The saturation field of a Heisenberg magnet on an infinite decorated chain of three sites per cell

Site i has spin sᵢ and spin vector Sᵢ (ħ = 1). H is the sum of h over all shifts of the site numbers by multiples of 3. When −BΣᵢ Sᵢᶻ is added, the fully polarized state is a ground state exactly when B ≥ B*. Enclose B* for
  (a) h = S₁·S₂ + S₂·S₃ + S₂·S₅ + S₂·S₆, with all spins 1/2
  (b) h = 3S₁·S₂ + S₂·S₃ + 3S₂·S₅ + S₂·S₆, with all spins 3/2
  (c) h = S₁·S₂ + S₂·S₃ + 2S₂·S₅ + 2S₂·S₆, with all spins 3/2
  (d) h = S₁·S₂ + S₂·S₃ + S₂·S₅ + S₂·S₆, with all spins 3/2

Bounds are rounded outwards (lower ones down, upper ones up). Percentages come from the rounded numbers as printed.

(a) Put nᵢ = sᵢ − Sᵢᶻ ≥ 0 and let J be the couplings. Counted from the polarized state, the energy is Σ Jnᵢnⱼ + Σ (B − Σⱼ Jsⱼ)nᵢ plus the transverse exchange. With |A|² = A†A, that exchange is the cross part of W/2, where
  W = (1/4)|4S₁⁺ + S₂⁺|² + |S₂⁺ + S₅⁺ + S₆⁺|² + translates.
The rest of W is Σ κᵢSᵢ⁻Sᵢ⁺, and Sᵢ⁻Sᵢ⁺ = nᵢ(2sᵢ + 1 − nᵢ) ≤ 2sᵢnᵢ. Both W and Σ Jnᵢnⱼ are nonnegative and can be dropped. So no number of flips lowers the energy once B ≥ Σⱼ Jsⱼ + κᵢsᵢ at every site:
site | Σⱼ Jsⱼ | κᵢ | field
1 | 1/2 | 4 | 5/2
2 | 5/2 | 1/4 + 1 + 1 = 9/4 | 29/8
3 | 1 | 1 | 3/2
So B* ≤ 29/8.

One magnon, made by Σ uᵢSᵢ⁻, lowers the energy if B < Σ Jsᵢsⱼ(uᵢ − uⱼ)²/Σ sᵢuᵢ². With u = (−1, 5, 0), changing sign from cell to cell,
  B* ≥ [(1/4)·6² + (1/2)·5² + (1/4)·10²]/[(1/2)·1² + (1/2)·5²] = 93/26 ≥ 3.5769.

Hence 3.5769 ≤ B* ≤ 3.625, a gap of 1.3% of the lower bound.

(b) Now
  W = (3/4)|4S₁⁺ + S₂⁺|² + 2|S₂⁺ + S₅⁺|² + |S₂⁺ + S₅⁺ + S₆⁺|² + translates.
It is enough that B reach these fields:
site | Σⱼ Jsⱼ | κᵢ | field
1 | 9/2 | 12 | 45/2
2 | 33/2 | 3/4 + 2 + 2 + 1 + 1 = 27/4 | 213/8
3 | 3 | 1 | 9/2
So B* ≤ 213/8.

With u = (−1, 5, 0), changing sign from cell to cell,
  B* ≥ [(27/4)·6² + (9/2)·5² + (27/4)·10²]/[(3/2)·1² + (3/2)·5²] = 687/26 ≥ 26.4230.

Hence 26.4230 ≤ B* ≤ 26.625, a gap of 0.76% of the lower bound.

(c) Now
  W = (1/4)|4S₁⁺ + S₂⁺|² + |S₂⁺ + S₅⁺|² + (1/4)|S₂⁺ + 4S₆⁺|² + |S₂⁺ + S₅⁺ + S₆⁺|² + translates.
It is enough that B reach these fields:
site | Σⱼ Jsⱼ | κᵢ | field
1 | 3/2 | 4 | 15/2
2 | 12 | 1/4 + 1 + 1 + 1/4 + 1 + 1 = 9/2 | 75/4
3 | 9/2 | 4 + 1 = 5 | 12
So B* ≤ 75/4.

With u = (−1, 8, 1), changing sign from cell to cell,
  B* ≥ [(27/4)·9² + (9/4)·7² + (9/2)·16²]/[3·1² + (3/2)·8²] = 201/11 ≥ 18.2727.

Hence 18.2727 ≤ B* ≤ 18.75, a gap of 2.6% of the lower bound.

(d) Now
  W = (1/4)|4S₁⁺ + S₂⁺|² + |S₂⁺ + S₅⁺ + S₆⁺|² + translates.
It is enough that B reach these fields:
site | Σⱼ Jsⱼ | κᵢ | field
1 | 3/2 | 4 | 15/2
2 | 15/2 | 1/4 + 1 + 1 = 9/4 | 87/8
3 | 3 | 1 | 9/2
So B* ≤ 87/8.

With u = (−1, 6, 0), changing sign from cell to cell,
  B* ≥ [(9/4)·7² + (9/2)·6² + (9/4)·12²]/[(3/2)·1² + (3/2)·6²] = 795/74 ≥ 10.7432.

Hence 10.7432 ≤ B* ≤ 10.875, a gap of 1.2% of the lower bound.